Bounds on the magnetization of the Hubbard model on the dimerized chain at n = 1

Spin-½ electrons move on an infinite one-dimensional lattice with sites A and B in each cell. Each cell's bonds, with the far end's cell offset in brackets, are of two types:
  α (strong): A–B, with t = 1
  β (weak): B–A(1), with t = 0.3
Each site has two bonds.

  H = −Σ_bonds t T_ij + Σ_sites (U/2) q_i²,

with T_ij = Σ_σ (c†_iσ c_jσ + h.c.) and q_i = n_i − 1. Here U = 1. There is n = 1 electron per site. Let m be twice the total Sᶻ per site, and e(m) the lowest energy per site at that m. How large can m be in a ground state, with and without a field term −b m?

Bounds are rounded outwards (lower ones down, upper ones up), and the lines' intercepts down; a tiny safety margin can shift even round values. Percentages come from the printed numbers, and the percentage of saturation is rounded up.

Lower bounds come from Anderson's argument. In a symmetry-averaged state equivalent terms have equal means, so one cell of H − 2bSᶻ has the same mean as any cluster operator h with the same total coefficient for each type of term. That mean is at least the lowest level of h over all particle numbers. All sites are equivalent. The coefficients are optimized on the sites A0 B0 A1 B1, and then on A0 B0 A1 B1 A2 B2 A3, there with T_ij and S_i·S_j allowed on further pairs (S_i the spin at i), in 4 s a point. Sites are named by position, so B1 is site B of cell 1. Upper bounds are from matrix-product states of bond dimension up to 56. The gap between the two is given relative to the energy 0.8018 that the lowest trial state gains over uncorrelated sites, filled at random so as to minimize just the on-site terms. These have energy 0.

At m = 1/4, with sites numbered from 1 as listed, the coefficients on four sites, at b = 0.67, round to
  h = −(T_12 + T_34)/2 − 0.3 T_23 + 0.03(q_1² + q_4²)/2 + 0.97(q_2² + q_3²)/2 − 1.24(Sᶻ_1 + Sᶻ_4)/2 − 1.44(Sᶻ_2 + Sᶻ_3)/2.
With 0, 1, 2, … electrons the lowest levels are about 1.00, −0.38, −1.33, −1.617, −1.648, −1.617, −1.33, −0.38, 1.00. The proved minimum gives e ≥ [−1.6479 + 0.67 × 0.5]/2 ≥ −0.6565. A separate certificate, not shown, has less rounded coefficients, and its own minimum over all particle numbers gives −0.6563.

At m = 3/4, the coefficients on four sites, at b = 0.97, round to
  h = −(T_12 + T_34)/2 − 0.3 T_23 + 0.16(q_1² + q_4²)/2 + 0.84(q_2² + q_3²)/2 − 1.59(Sᶻ_1 + Sᶻ_4)/2 − 2.29(Sᶻ_2 + Sᶻ_3)/2.
The levels are about 1.00, −0.53, −1.63, −1.87, −1.940, −1.87, −1.63, −0.53, 1.00. The proved minimum gives e ≥ [−1.9401 + 0.97 × 1.5]/2 ≥ −0.2426.

The table's other lower bounds, including all those on 7 sites, come from separate certificates that are not shown. Unless stated otherwise, what follows uses the better lower bound in each row. Full polarization is m = 1. Each certificate holds at every m, as a line of slope b below e(m).
m | lower bound, 4 sites | lower bound, 7 sites | upper bound | gap | the better bound's line
0 | −0.8215 | −0.8024 | −0.8018 | 0.075% | −0.8024
1/4 | −0.6563 | −0.6422 | −0.6334 | 1.1% | −0.811 + 0.675m
1/3 | −0.6003 | −0.5834 | −0.5737 | 1.2% | −0.8274 + 0.732m
1/2 | −0.4851 | −0.4534 | −0.4447 | 1.1% | −0.8759 + 0.845m
2/3 | −0.3234 | −0.3088 | −0.3030 | 0.72% | −0.8988 + 0.885m
3/4 | −0.2426 | −0.2331 | −0.2287 | 0.55% | −0.9321 + 0.932m
The fully polarized state is a single product state, with e(1) = 0 exactly.

Without a field, no line may lie above a trial energy at the ground state's m. Here the state with m = 0 reaches −0.8018, so m ≤ (−0.8018 + 0.8110)/0.675 ≤ 0.02. That is 2% of saturation at most. The lattice is bipartite with equal sublattices and half filled, so by Lieb's theorem finite periodic samples of even length have singlet ground states. By convexity and spin reversal e(0) is the minimum, so full polarization costs at least 0.0000 + 0.8018 = 0.8018 and at most 0.0000 + 0.8024 = 0.8024 per site. To beat the state with m = 3/4, saturation needs b ≥ (0.0000 + 0.2287)/0.25 ≥ 0.914.

In a field, m minimizes e − bm. A line a + sm and a trial value Φ of e − bm then require a + (s − b)m ≤ Φ.
  At b = 0.2 the state with m = 0 reaches −0.8018, so m ≤ (−0.8018 + 0.8110)/(0.675 − 0.2) ≤ 0.02.
  At b = 0.4 the state with m = 0 reaches −0.8018, so m ≤ (−0.8018 + 0.8110)/(0.675 − 0.4) ≤ 0.04.
  At b = 0.6 the state with m = 0 reaches −0.8018, so m ≤ (−0.8018 + 0.8110)/(0.675 − 0.6) ≤ 0.13.
  At b = 0.7 the state with m = 1/4 reaches −0.8084, so m ≤ (−0.8084 + 0.8759)/(0.845 − 0.7) ≤ 0.47.

Convexity also brackets the field that holds a given m between chords:
  m = 1/4: b ≥ (−0.6422 + 0.8018)/0.25 ≥ 0.63 and b ≤ (−0.4447 + 0.6422)/0.25 ≤ 0.79
  m = 1/3: b ≥ (−0.5834 + 0.8018)/(1/3) ≥ 0.65 and b ≤ (−0.4447 + 0.5834)/(1/6) ≤ 0.84
  m = 1/2: b ≥ (−0.4534 + 0.5737)/(1/6) ≥ 0.72 and b ≤ (−0.2287 + 0.4534)/0.25 ≤ 0.90
  m = 2/3: b ≥ (−0.3088 + 0.4447)/(1/6) ≥ 0.81 and b ≤ (0.0000 + 0.3088)/(1/3) ≤ 0.93
  m = 3/4: b ≥ (−0.2331 + 0.4447)/0.25 ≥ 0.84 and b ≤ (0.0000 + 0.2331)/0.25 ≤ 0.94